A Delsarte–Yudin test of an eigenspace embedding of the affine polar graph VO⁺(8, 2) as a ground state of 1/r² on S¹¹⁹

N = 256 classical particles lie on the unit sphere in ℝ¹²⁰, and r is the chord between two. The energy E sums 1/r² over all 32640 pairs, and E₀ is its minimum. The candidate is the vertices of the affine polar graph VO⁺(8, 2), which is distance-regular with intersection array {135, 64; 1, 72}, projected on the eigenspace −9 of its adjacency matrix and normalized.

Bounds are rounded outwards (lower ones down, upper ones up). Unlike other decimals, differences from a bound (also as percentages) use its printed value, and shares of the slack are rounded so that they add up.

A vertex has 135, 120 others at graph distances 1, 2. The eigenvalue equation for the inner products t_i at distance i reads 135t₁ = −9, 1 + 70t₁ + 64t₂ = −9t₁, so they are −1/15, 1/15. Their squares sum to 32/15 over all vertices, which confirms the dimension 256/(32/15) = 120.

With t = x·y = 1 − r²/2, a pair has f(t) = 1/(2 − 2t). The zonal polynomials of S¹¹⁹ are P₁ = t, P₂ = (120t² − 1)/119, P₃ = (122t³ − 3t)/119, P₄ = (15128t⁴ − 732t² + 3)/14399, … Decimals are calculated from unrounded values, and then rounded.
t | partners n | f | P₂ | P₃ | P₄
−1/15 | 135 | 15/32 | −1/255 | 79/57375 | 329/104135625
1/15 | 120 | 15/28 | −1/255 | −79/57375 | 329/104135625
So E/N = ½ Σ n f = 28575/448. The candidate's structure factors S_k = 1 + Σ n P_k are S₁ = 0, S₂ = 0, S₃ = 3904/3825, S₄ = 408704/408375, so it's a 2-design. Any configuration's S_k are sums of squares, and for h = Σ c_k P_k,
2E/N = 256c₀ − h(1) + Σ n (f − h) + Σ_(k≥1) c_k S_k.
A bound needs h ≤ f and c₁, c₂, … ≥ 0.

Interpolating f at its own −1/15, −1/15, 1/15, 1/15 gives Newton coefficients 15/32, 225/512, 3375/7168, 50625/100352, and h = 57825/114688 + (128025/249856) P₁ + (57375/114688) P₂ + 0.492069 P₃. It proves E₀/N ≥ 63.532, and misses the candidate by (c₃S₃)/2 ≈ 0.251.

In an ideal 3-design, the 255 partners would have Σt = −1, Σt² = 17/15, Σt³ = −1. Gauss quadrature puts them at the roots of 2025t² + 1785t − 2, that is at −0.8826, 0.0011, with weights 1.45, 253.55. Let h touch f nearby. The divided differences of f at −4/5, −4/5, 0, 0 are
order 0: 5/18, 5/18, 1/2, 1/2
order 1: 25/162, 5/18, 1/2
order 2: 25/162, 5/18
order 3: 25/162
Newton's products expand as
t + 4/5 = 4/5 + P₁
(t + 4/5)² = 389/600 + (8/5) P₁ + (119/120) P₂
(t + 4/5)²t = 1/75 + (2027/3050) P₁ + (119/75) P₂ + (119/122) P₃
So h = 1957/3888 + (3319/6588) P₁ + (1547/3888) P₂ + (2975/19764) P₃. The slack f − h = (25/162)(t + 4/5)²t²/(1 − t) is nonnegative on [−1, 1). Hence E₀/N ≥ (256c₀ − h(1))/2 = (256 × 1957/3888 − 14/9)/2, and
63.650 ≤ E₀/N ≤ 63.784.

These bounds differ by 0.134, which is 26% of the 0.511 saved over random positions. Of the slack, 17.5% comes from t = −1/15, 24.9% from t = 1/15 and 57.6% from S₃.

Lower degrees give 63.50 (degree 1, contacts at −0.004) and 63.64 (degree 2, contacts at −1, 0.001).